A quantum dot of six unit cubes in two layers

Layer 1:
A · ·
B C D
E · ·

Layer 2:
· · ·
· F ·
· · ·

Layers are stacked along z, with x to the right and y up the page. Bound the lowest eigenvalue λ of the continuum −∇² in the union of A to F, with ψ = 0 on its surface. How is the kinetic energy shared between the directions?

Bounds, including the ranges in percent, are rounded outwards (lower ones down, upper ones up). Gaps and those ranges come from the printed bounds.

Enlarging the dot lowers λ, so the enclosing 3×3×2 box gives λ ≥ π²(1/9 + 1/9 + 1/4) ≥ 4.660. The ball of the same volume 6, with a radius just under 1.1273, lies lower too (Faber–Krahn), so λ ≥ π²/1.1273² ≥ 7.766. Along a wall-to-wall chord of length ℓ, the kinetic energy is at least π²/ℓ² per unit probability. Summed over the axis-parallel chords through a point, 1/ℓ² is 1/9 + 1/9 + 1 = 11/9 in B; 1/9 + 1/4 + 1 = 49/36 in C; 1/9 + 1 + 1 = 19/9 in A, D and E; 1/4 + 1 + 1 = 9/4 in F. So λ ≥ 11π²/9 ≥ 12.06.

A plane section, which costs at least its own lowest level (certified separately), can replace two of the chords. Each cube then pays for its section and for the chord normal to it.

normal | sections and their lower bounds | a cheapest cube | λ ≥
x | ABE 10.96; CF 12.33; D 19.73 | B: 10.96 + π²/9 | 12.05
y | BCDF 8.10; A, E 19.73 | B: 8.10 + π²/9 | 9.19
z | ABCDE 8.00; F 19.73 | C: 8.00 + π²/4 | 10.46

The inscribed 1×3×1 box ABE gives λ ≤ 19π²/9 ≤ 20.84. A better trial state mixes the normalized ground states of three boxes, each extended by zero: u₁ on ABE (1×3×1, level 20.84), u₂ on BCD (3×1×1, level 20.84) and u₃ on CF (1×1×2, level 22.21). Where they overlap, (∫uᵢuⱼ, ∫∇uᵢ·∇uⱼ) is (0.256, 3.10) for u₁u₂; (0.429, 5.78) for u₂u₃. These are rounded to the safe side, and ψ = 7u₁ + 10u₂ + 6u₃ has ∫ψ² ≥ 272.32 and ∫|∇ψ|² ≤ 5032.32, so λ ≤ 18.48.

Hersch's method gives each shared face its own number p, and adds p∫ψ² over that face to the energy on one side and −p∫ψ² on the other, which changes nothing in total. Each cube then separates into intervals with these Robin coefficients at their ends (∞ at walls), and λ is at least the lowest cube's level. The table gives each interval's two coefficients and its ground state, with rounded constants and coordinates measured within the cube, and adds up the exact levels, each rounded down.

cube | x ends: ground state | y | z | level ≥
A | (∞, ∞): sin(πx) | (−2, ∞): sinh(1.92(1−y)) | (∞, ∞): sin(πz) | 9.86 − 3.67 + 9.86 = 16.05
B | (∞, 0.3): sin(1.74x) | (2, 2): cos(1.72y − 0.86) | (∞, ∞): sin(πz) | 3.03 + 2.96 + 9.86 = 15.85
C | (−0.3, 2): sin(0.831(1−x) + 0.39) | (∞, ∞): sin(πy) | (∞, 2): sin(2.29z) | 0.68 + 9.86 + 5.23 = 15.77
D | (−2, ∞): sinh(1.92(1−x)) | (∞, ∞): sin(πy) | (∞, ∞): sin(πz) | −3.67 + 9.86 + 9.86 = 16.05
E | (∞, ∞): sin(πx) | (∞, −2): sinh(1.92y) | (∞, ∞): sin(πz) | 9.86 − 3.67 + 9.86 = 16.05
F | (∞, ∞): sin(πx) | (∞, ∞): sin(πy) | (−2, ∞): sinh(1.92(1−z)) | 9.86 + 9.86 − 3.67 = 16.05

Hence λ ≥ 15.77, set by C, which beats the planes' 12.05. Subdividing tightens this. Each row below uses the optimal p on its grid for the lower bound, and Rayleigh–Ritz with piecewise triquadratic functions for the upper one. Graded parts grow as 1:3:5 from both ends.

parts per side | numbers p | functions | lower | upper | gap/upper | time
1 | 5 | 11 | 15.87 | 17.42 | 8.9% | 8 ms
2 equal | 92 | 207 | 16.09 | 17.17 | 6.3% | 20 ms
4 equal | 944 | 2303 | 16.51 | 17.01 | 2.9% | 0.1 s
4 graded | 944 | 2303 | 16.65 | 16.99 | 2.0% | 0.1 s
6 graded | 3420 | 8591 | 16.79 | 16.96 | 1.0% | 0.7 s

Let T be the ground state's kinetic energy along one axis. Multiplying that term by t is the same as dividing lengths along the axis by √t, and the new level is at most 16.96 + (t − 1)T.

axis | t | lower | upper | hence
x | 0.64 | 15.26 | 15.53 | T ≤ 4.73
x | 1.44 | 17.87 | 18.24 | T ≥ 2.06
y | 0.64 | 13.91 | 14.20 | T ≤ 8.48
y | 1.44 | 18.59 | 18.91 | T ≥ 3.70
z | 0.64 | 13.79 | 14.07 | T ≤ 8.81
z | 1.44 | 19.28 | 19.64 | T ≥ 5.27

With 16.79 ≤ λ ≤ 16.96, T is 12% to 29% of λ along x (the best trial state has 19.8%), 21% to 51% of λ along y (the best trial state has 37.4%) and 31% to 53% of λ along z (the best trial state has 42.8%).